A sum of squares for a cluster–Ising model on a bow tie

Each site has a spin ½ with Pauli matrices X, Y, Z, and a string is a product of these. Enclose the lowest eigenvalue E₀ of
  (a) H = −X₁Z₂Z₃ − Z₁X₂Z₃ − Z₁Z₂X₃Z₄Z₅ − Z₃X₄Z₅ − Z₃Z₄X₅ + 3X₁X₂ + 3X₁X₃ + 3X₂X₃ + 3X₃X₄ + 3X₃X₅ + 3X₄X₅
  (b) H = −X₁Z₂Z₃ − Z₁X₂Z₃ − Z₁Z₂X₃Z₄Z₅ − Z₃X₄Z₅ − Z₃Z₄X₅ − X₁X₂ − X₁X₃ − X₂X₃ − X₃X₄ − X₃X₅ − X₄X₅

Bounds are rounded outwards (lower ones down, upper ones up). Unless stated otherwise, percentages come from the rounded numbers as printed.

(a) Giving each term its own lowest eigenvalue, E₀ ≥ −23. The aim is to write the energy as a constant plus squares A†A, whose means cannot be negative. H is unchanged by the site permutations (1 4 2 5) and (1 2). Average the ground state over the group that these generate, and write ≃ between operators that then have equal means. Then H ≃ −4Z₁X₂Z₃ − Z₁Z₂X₃Z₄Z₅ + 6X₁X₂ + 12X₁X₃. In A†A, two strings with real coefficients leave a cross term only if they commute, and a relative factor i reverses that. Take
  A₁ = 10 − 7X₁Z₂Z₃ + 6X₁X₂ + 5X₁X₃ + 2X₂X₃ + X₃X₄ + X₃X₅ − iY₂Z₃ − iZ₂Y₃ − X₂X₄ − X₂X₅
    A₁†A₁ = 220 − 118X₁Z₂Z₃ + 154X₁X₂ + 138X₁X₃ + 98X₂X₃ + 16X₃X₄ + 16X₃X₅ − 16X₂X₄ − 16X₂X₅ + 6X₁Y₂Y₃ + 2X₁X₂X₃X₄ + 2X₁X₂X₃X₅ − 2X₁X₄ − 2X₁X₅ + 4X₄X₅ − 4X₂X₃X₄X₅ ≃ 220 − 118Z₁X₂Z₃ + 158X₁X₂ + 268X₁X₃ − 36X₁X₄ + 6Y₁X₂Y₃
  A₂ = 5 − 3Z₁Z₂X₃Z₄Z₅ + 2X₁X₃ + X₂X₃ + 3X₃X₄ + 3X₃X₅
    A₂² = 57 − 30Z₁Z₂X₃Z₄Z₅ + 20X₁X₃ + 10X₂X₃ + 30X₃X₄ + 30X₃X₅ + 4X₁X₂ + 12X₁X₄ + 12X₁X₅ + 6X₂X₄ + 6X₂X₅ + 18X₄X₅ ≃ 57 − 30Z₁Z₂X₃Z₄Z₅ + 90X₁X₃ + 22X₁X₂ + 36X₁X₄
Let W = A₁†A₁ + A₂², and compare it with the energy term by term:
operator | coefficient in W | in 30H
Z₁X₂Z₃ | −118 | −120
Z₁Z₂X₃Z₄Z₅ | −30 | −30
X₁X₂ | 158 + 22 = 180 | 180
X₁X₃ | 268 + 90 = 358 | 360
X₁X₄ | −36 + 36 = 0 | 0
Y₁X₂Y₃ | 6 | 0
1 | 220 + 57 = 277 | 0
So 30H ≃ W − 277 − 2Z₁X₂Z₃ + 2X₁X₃ − 6Y₁X₂Y₃. As ⟨W⟩ ≥ 0 and no string's mean exceeds 1 in size, E₀ ≥ (−277 − 2 − 2 − 6)/30 = −287/30 ≥ −9.5667.

For an upper bound, take these blocks side by side (unnormalized, with Z = 1 on ↑):
  3|↑↑↑⟩ − 7|↑↑↓⟩ + 3|↑↓↑⟩ + 3|↑↓↓⟩ + 3|↓↑↑⟩ + 3|↓↑↓⟩ − 7|↓↓↑⟩ + 3|↓↓↓⟩ on sites 1, 2 and 3, with ⟨X₃⟩ = ⟨X₁X₂⟩ = ⟨X₁X₃⟩ = ⟨X₂X₃⟩ = −6/19, ⟨Z₃⟩ = 0, ⟨X₁Z₂Z₃⟩ = ⟨Z₁X₂Z₃⟩ = 15/19, ⟨Z₁Z₂X₃⟩ = −15/19
  |↑↓⟩ − |↓↑⟩ on sites 4 and 5, with ⟨X₄⟩ = ⟨X₅⟩ = ⟨X₄Z₅⟩ = ⟨Z₄X₅⟩ = 0, ⟨X₄X₅⟩ = ⟨Z₄Z₅⟩ = −1
A term's mean is the product of its parts' means in the blocks. This gives ⟨H⟩ = −15/19 − 15/19 − (−15/19)·(−1) + 3·(−6/19) + 3·(−6/19) + 3·(−6/19) + 3·(−1) = −156/19 ≤ −8.2105.

Hence −9.5667 ≤ E₀ ≤ −8.2105, a gap of 17% of the trial energy's depth below the spectrum's mean (at 0). Numerically (uncertified) E₀ ≈ −9.0660, so the upper bound has 63% of the slack. Of the unrounded lower bound's slack in the ground state, in shares rounded to add up, the squares in turn hold 28%, 31%, and the leftover terms 41%.

(b) Term by term, E₀ ≥ −11. Average as before. Then H ≃ −4Z₁X₂Z₃ − Z₁Z₂X₃Z₄Z₅ − 2X₁X₂ − 4X₁X₃. Take
  A₁ = Z₁Z₂X₃Z₄Z₅ − Z₃X₄Z₅ − 10Z₃Z₄X₅ + 3X₄X₅ + 9iZ₃Y₄ + Y₁Y₂ + 3Y₄Y₅
    A₁†A₁ = 202 − 2Z₁Z₂Y₃Y₄ − 20Z₁Z₂Y₃Y₅ − 6Z₁Z₂X₃Y₄Y₅ − 2X₁X₂X₃Z₄Z₅ − 6Z₁Z₂X₃X₄X₅ + 20Y₄Y₅ − 2Y₁Y₂Z₃X₄Z₅ − 60Z₃Z₄X₅ − 180X₄X₅ − 20Y₁Y₂Z₃Z₄X₅ − 60Z₃X₄Z₅ + 6Y₁Y₂X₄X₅ + 6Y₁Y₂Y₄Y₅ ≃ 202 − 22Z₁Z₂Y₃Y₄ − 6Y₁Y₂X₃Z₄Z₅ − 8Z₁Z₂X₃X₄X₅ + 20Y₁Y₂ − 22Y₁Y₂Z₃Z₄X₅ − 120Z₁X₂Z₃ − 180X₁X₂ + 6Y₁Y₂X₄X₅ + 6Y₁Y₂Y₄Y₅
  A₂ = 10 − 5X₁Z₂Z₃ − 3Z₁Z₂X₃Z₄Z₅ − 6X₃X₄ − 4X₃X₅ + X₄X₅ + Y₁Y₂ − 2Y₄Y₅ − 2iZ₁X₂Y₃X₄ + 2iX₁Z₂Y₃X₅
    A₂†A₂ = 200 − 84X₁Z₂Z₃ − 60Z₁Z₂X₃Z₄Z₅ − 128X₃X₄ − 112X₃X₅ + 68X₄X₅ + 20Y₁Y₂ − 40Y₄Y₅ + 30Y₁Y₃Z₄Z₅ + 14X₁Z₂Z₃X₄X₅ − 34Z₁X₂Z₃ + 20X₁Z₂Z₃Y₄Y₅ + 8Y₁Y₂X₃X₄ + 6Z₁Z₂X₃Y₄Y₅ + 6X₁X₂X₃Z₄Z₅ − 12Z₁Z₂X₃X₄X₅ + 12Y₂Z₃Y₄Z₅ − 12Y₁Z₃Z₄Y₅ − 8Y₁Y₂X₃X₅ − 16Z₁X₂Z₃X₄X₅ − 6Y₁Y₂X₄X₅ + 4Z₄Z₅ − 4Y₁Y₂Y₄Y₅ + 8Z₁X₂Y₃Z₄Y₅ − 8X₁Z₂Y₃Y₄Z₅ ≃ 200 − 118Z₁X₂Z₃ − 60Z₁Z₂X₃Z₄Z₅ − 240X₁X₃ + 68X₁X₂ − 20Y₁Y₂ + 30Z₁Z₂Y₃Y₄ − 2Z₁X₂Z₃X₄X₅ + 20Y₁Y₂Z₃Z₄X₅ + 6Y₁Y₂X₃Z₄Z₅ − 6Z₁Z₂X₃X₄X₅ − 6Y₁Y₂X₄X₅ + 4Z₁Z₂ − 4Y₁Y₂Y₄Y₅
Let W = A₁†A₁ + A₂†A₂:
operator | in W | in 60H
Z₁X₂Z₃ | −120 − 118 = −238 | −240
Z₁Z₂X₃Z₄Z₅ | −60 | −60
X₁X₂ | −180 + 68 = −112 | −120
X₁X₃ | −240 | −240
Z₁Z₂Y₃Y₄ | −22 + 30 = 8 | 0
Y₁Y₂X₃Z₄Z₅ | −6 + 6 = 0 | 0
Z₁Z₂X₃X₄X₅ | −8 − 6 = −14 | 0
Y₁Y₂ | 20 − 20 = 0 | 0
Y₁Y₂Z₃Z₄X₅ | −22 + 20 = −2 | 0
Y₁Y₂X₄X₅ | 6 − 6 = 0 | 0
Y₁Y₂Y₄Y₅ | 6 − 4 = 2 | 0
Z₁X₂Z₃X₄X₅ | −2 | 0
Z₁Z₂ | 4 | 0
1 | 202 + 200 = 402 | 0
So 60H ≃ W − 402 − 2Z₁X₂Z₃ − 8X₁X₂ − 8Z₁Z₂Y₃Y₄ + 14Z₁Z₂X₃X₄X₅ + 2Y₁Y₂Z₃Z₄X₅ − 2Y₁Y₂Y₄Y₅ + 2Z₁X₂Z₃X₄X₅ − 4Z₁Z₂. Thus E₀ ≥ (−402 − 2 − 8 − 8 − 14 − 2 − 2 − 2 − 4)/60 = −37/5 = −7.4.

For an upper bound, start from the uniform mixture with X₁X₂ = X₂X₃ = X₃X₄ = X₃X₅ = 1. With c = cos θ and s = sin θ, U = exp(iθG/2) has U†PU = cP + i·sPG if P anticommutes with G. Apply U in turn for
  G = Y₃Z₅, c₁ = 24/25, s₁ = 7/25
  G = Y₃Z₄, c₂ = 24/25, s₂ = 7/25
  G = Y₁Z₃, c₃ = 24/25, s₃ = 7/25
  G = Y₂Z₃, c₄ = 24/25, s₄ = 7/25
Only products of the fixed strings have nonzero means in the starting state, so ⟨X₁Z₂Z₃⟩ = c₃s₄ = 168/625, ⟨Z₁X₂Z₃⟩ = s₃c₄ = 168/625, ⟨Z₁Z₂X₃Z₄Z₅⟩ = 0, ⟨Z₃X₄Z₅⟩ = s₁ = 7/25, ⟨Z₃Z₄X₅⟩ = s₂ = 7/25, ⟨X₁X₂⟩ = c₃c₄ = 576/625, ⟨X₁X₃⟩ = c₁c₂c₄ = 13824/15625, ⟨X₂X₃⟩ = c₁c₂c₃ = 13824/15625, ⟨X₃X₄⟩ = c₁c₃c₄ = 13824/15625, ⟨X₃X₅⟩ = c₂c₃c₄ = 13824/15625, ⟨X₄X₅⟩ = c₁c₂ = 576/625. This gives ⟨H⟩ = −168/625 − 168/625 − 7/25 − 7/25 − 576/625 − 13824/15625 − 13824/15625 − 13824/15625 − 13824/15625 − 576/625 ≤ −6.4797.

Hence −7.4 ≤ E₀ ≤ −6.4797, a gap of 14% of the trial energy's depth below the spectrum's mean (at 0). Numerically E₀ ≈ −6.8262, so the lower bound has 62% of the slack. The squares hold 7%, 15%, and the leftover terms 78%.